Quantum free energy of a double well with a promoting mode at T = 1/3

With ħ and Boltzmann's constant 1, H = (p_x² + p_y²)/2 + V on the whole plane, and V = −(1/2)x² + (9/2)y² + (1/4)(x² − (1/4)y)² + (1/8)x⁴. Bound F = −T ln Z, where Z = tr e^(−H/T).

Bounds are rounded outwards (lower ones down, upper ones up), and the gaps between them come from the printed numbers, unless stated otherwise.

Expanded, V = (3/8)x⁴ − (1/8)x²y − (1/2)x² + (289/64)y².

Take a Gaussian state centred at 0 with covariances [1/2, 0; 0, 1/6] in position and [5/8, 0; 0, 3/2] in momentum. By Wick, ⟨x⁴⟩ = 3/4, ⟨x²y⟩ = 0, ⟨x²⟩ = 1/2 and ⟨y²⟩ = 1/6, so ⟨H⟩ = 17/16 + 9/32 − 1/4 + 289/384 = 709/384. The covariances' product has eigenvalues (n + ½)² = 1/4, 5/16, and those Bose occupations give the entropy S = Σ[(n + 1)ln(n + 1) − n ln n] ≈ 0.2277. Any state has ⟨H⟩ − TS ≥ F (Gibbs–Bogoliubov), so F ≤ 1.7705.

Oscillator states |n,m⟩ of frequencies 7/6 and 3 have ⟨H⟩ ≈ 0.41327n² + 0.56803n + 3.0052m + 1.7866, whose lowest values are 1.787, 2.768, 4.576, 4.792, 5.773, 7.210. By Peierls's inequality their Boltzmann factors sum to at most Z, so all those with n, m ≤ 17 together give F ≤ 1.7694.

From below, V = (1/4)x² + (9/2)y² − (1/8)y − 3/8 + P with P = (1/4)(x² − (1/4)y − 1)² + (1/8)(x² − 1)² ≥ 0. Dropping P lowers every level, and leaves a harmonic well with floor −433/1152 at (0, 1/72) and ω² = 1/2, 9. The floor plus Σ T ln(2 sinh(ω/2T)), about −0.37587 + 0.31099 + 1.49996, gives F ≥ 1.4350.

Golden–Thompson, tr e^(A+B) ≤ tr e^A e^B, puts F above its classical value: Z ≤ (T/2π) ∫e^(−V/T). The first factor is 0.05305, and interval arithmetic puts the integral at most 1.641, so F ≥ 0.8137.

Jensen's inequality for paths about their centroid (Feynman–Hibbs) smears V with variance 1/(12T) = 1/4 into (3/8)x⁴ − (1/8)x²y + (1/16)x² + (289/64)y² − (1/32)y + 275/256. The same formula then bounds Z from below, with an integral of at least 0.031916, so F ≤ 2.1271.

Another split, picked for its gap in a larger basis, is V = (11/8)x² + (9/2)y² − (5/16)y − 75/32 + P with P = (1/4)(x² − (1/4)y − 5/2)² + (1/8)(x² − 5/2)². Now keep P, and let Π project on the harmonic well's states of few quanta. The levels of ΠHΠ bound F from above. Replacing P by the smaller PΠ(ΠPΠ)⁻¹ΠP (Bazley–Fox) bounds it from below, and changes only finitely many harmonic levels, so the rest sum exactly. Gaps are relative to the estimated mean energy above V's minimum, Δ ≈ 1.98.
quanta | states | F ≥ | F ≤ | gap/Δ | time
1 | 3 | 1.692 | 1.850 | 8.0% | <0.01 s
2 | 6 | 1.733 | 1.746 | 0.66% | <0.01 s
4 | 15 | 1.7357 | 1.7390 | 0.17% | <0.01 s
6 | 28 | 1.73631 | 1.73661 | 0.015% | <0.01 s
8 | 45 | 1.736369 | 1.736427 | 0.0029% | 0.01 s
12 | 91 | 1.7363772 | 1.7363785 | 6.6×10⁻⁵% | 0.03 s
16 | 153 | 1.7363774 | 1.7363775 | 5.1×10⁻⁶% | 0.08 s
With 15 states the first levels lie in [1.756, 1.758], [2.68, 2.71], [4.15, 4.23], [4.761, 4.767], [5.67, 5.71], [5.87, 6.01]. With the first split, 45 states would leave an unrounded gap of 0.31% of Δ.

These are the bounds on F over a range of temperatures, with each simple method's parameters chosen anew.
T | harmonic: F ≥ | classical: F ≥ | 153 states | Gaussian: F ≤ | Peierls: F ≤ | Hibbs: F ≤
2/3 | 1.201 | 0.977 | [1.586, 1.587] | 1.649 | 1.633 | 1.671
1/3 | 1.435 | 0.813 | [1.736, 1.737] | 1.771 | 1.770 | 2.128
1/6 | 1.485 | 0.537 | [1.755, 1.756] | 1.784 | 1.783 | 3.102
1/12 | 1.490 | 0.300 | [1.756, 1.757] | 1.784 | 1.783 | 5.699